Barta bounds for the 1sσ level of OLi¹⁰⁺ at R = 0.5

An electron in ℝ³ has H = −½Δ − 8/r_A − 3/r_B in atomic units, with A and B fixed 0.5 apart. With ξ = (r_A+r_B)/0.5 and η = (r_B−r_A)/0.5, 1sσ is f(ξ)g(η), where f has no node and g has no node. We enclose its energy E without any integral.

Bounds are rounded outwards (lower ones down, upper ones up). Gaps come from the printed bounds.

The atomic ψ = exp(−8r_A) has Hψ/ψ = −32 − 3/r_B, which has no floor. With both cusps, exp(−8r_A − 3r_B) has Hψ/ψ = −73/2 − 24cos θ, where AB subtends θ at the electron, so −121/2 ≤ E ≤ −25/2.

For E = −8p², 2r_Ar_B(H−E) acts on fg as the sum of
X = −(ξ²−1)∂² − 2ξ∂ + p²(ξ²−1) − 5.5ξ and Y = −(1−η²)∂² + 2η∂ + p²(1−η²) − 2.5η.
X's lowest eigenvalue α and Y's lowest β grow with p and cancel at 1sσ, so α + β ≥ 0 at some p proves E ≥ −8p². By Barta's inequality they lie within the ranges of Xf/f and Yg/g for positive trial functions.

From below, take p = 2.2, t = (ξ−1)/(ξ+1) in [0,1), and f = (ξ+1)^(0.25) e^(−2.2ξ)h(t). Then Xf/f has the term (4.4×1.25 − 5.5)ξ = 0, and the rest is −1.35 − 0.0625t − [t(1−t)²h″ + (1 − 10.3t + 0.5t²)h′]/h. Put h = exp(∫v dt) with v = 0.01. That makes the rest
−1.36 + 0.0404t − 0.0048t² − 0.0001t³,
which runs from −1.3600 at t = 0 to −1.3245 at 1. So α ≥ −1.360.
Put g = exp(∫v dη) with v = 1.56 + 0.7η − 0.31η². Then Yg/g = 4.84 − 2.5η − 4.84η² − (1−η²)(3.1336 + 1.564η − 0.4772η² − 0.434η³ + 0.0961η⁴) + 2η(1.56 + 0.7η − 0.31η²)
= 1.7064 − 0.944η + 0.1708η² + 1.378η³ − 0.5733η⁴ − 0.434η⁵ + 0.0961η⁶,
whose turning and end values are 1.4000 at η = −1, 2.0284 at −0.49, 1.3955 at 0.59, 1.4188 at 0.88 and 1.4000 at 1. So β ≥ 1.395, α + β ≥ 0.035, and E ≥ −8(2.2)² ≥ −38.72. Here and below, coefficients are shown rounded, but each step and value uses the exact ones.

From above, take p = 2.17, and f = (ξ+1)^(0.26) e^(−2.17ξ)h(t). Then Xf/f has the term (4.34×1.26 − 5.5)ξ ≤ −0.0316, and the rest is −1.3884 − 0.0676t − [t(1−t)²h″ + (1 − 10.16t + 0.48t²)h′]/h. Put h = exp(∫v dt) with v = 0.01. That makes the rest
−1.3984 + 0.0339t − 0.0046t² − 0.0001t³,
which runs from −1.3984 at t = 0 to −1.3692 at 1. Adding the ξ term's −0.0316, α ≤ −1.400.
Put g = exp(∫v dη) with v = 1.74 + 0.3η − 0.1η². Then Yg/g = 4.7089 − 2.5η − 4.7089η² − (1−η²)(3.3276 + 0.844η − 0.258η² − 0.06η³ + 0.01η⁴) + 2η(1.74 + 0.3η − 0.1η²)
= 1.3813 + 0.136η − 0.5233η² + 0.704η³ − 0.268η⁴ − 0.06η⁵ + 0.01η⁶,
whose turning and end values are −0.1800 at η = −1, 1.3928 at 0.21, 1.3876 at 0.58, 1.3888 at 0.79 and 1.3800 at 1. So β ≤ 1.393, α + β ≤ −0.007, and E ≤ −8(2.17)² ≤ −37.67.

At p = 2.2, α's floor −1.360 becomes −1.42 without the coefficient 0.01. At p = 2.2, β's floor 1.395 becomes −1.72 without the coefficient 1.56, 0.00 without the coefficient 0.7 and 0.78 without the coefficient −0.31. Without (ξ+1)^(0.25), Xf/f would fall like −1.1ξ and give no bound.

Tuning p and the polynomials in the two exponents, of the listed degrees in t and η, gives these bounds on E. It starts from a fit to the finite-difference results below. The slack is how far the floors lie under α and β at the true p.
degrees | lower | upper | gap/(−E) | slack under α, β | time
0, 0 | −122 | −19 | 270% | 0.06, 4 | 7 ms
0, 1 | −60.6 | −37.5 | 61% | 0.06, 1 | 50 ms
1, 2 | −39.9 | −37.9 | 5.2% | 0.0003, 0.2 | 0.1 s
1, 3 | −38.39 | −38.03 | 0.94% | 0.0003, 0.04 | 0.2 s
2, 4 | −38.134 | −38.072 | 0.16% | 3×10⁻⁶, 0.005 | 0.2 s
3, 6 | −38.0988 | −38.0928 | 0.016% | <10⁻⁶, 0.0003 | 0.2 s
4, 8 | −38.09650 | −38.09581 | 0.0018% | <10⁻⁶, 4×10⁻⁵ | 0.3 s

Finite differences, uncertified, give E ≈ −38.0961 and α = −β ≈ −1.402. At degree 3, the best Yg/g touches its floor at −1.00 (weight 0.02), 0.60 (weight 0.60) and 1.00 (weight 0.38), the weights being the Lagrange multipliers of the search for the highest floor. As a distribution these have ⟨η⟩ = 0.72 and ⟨η²⟩ = 0.62, against the true 0.73 and 0.61.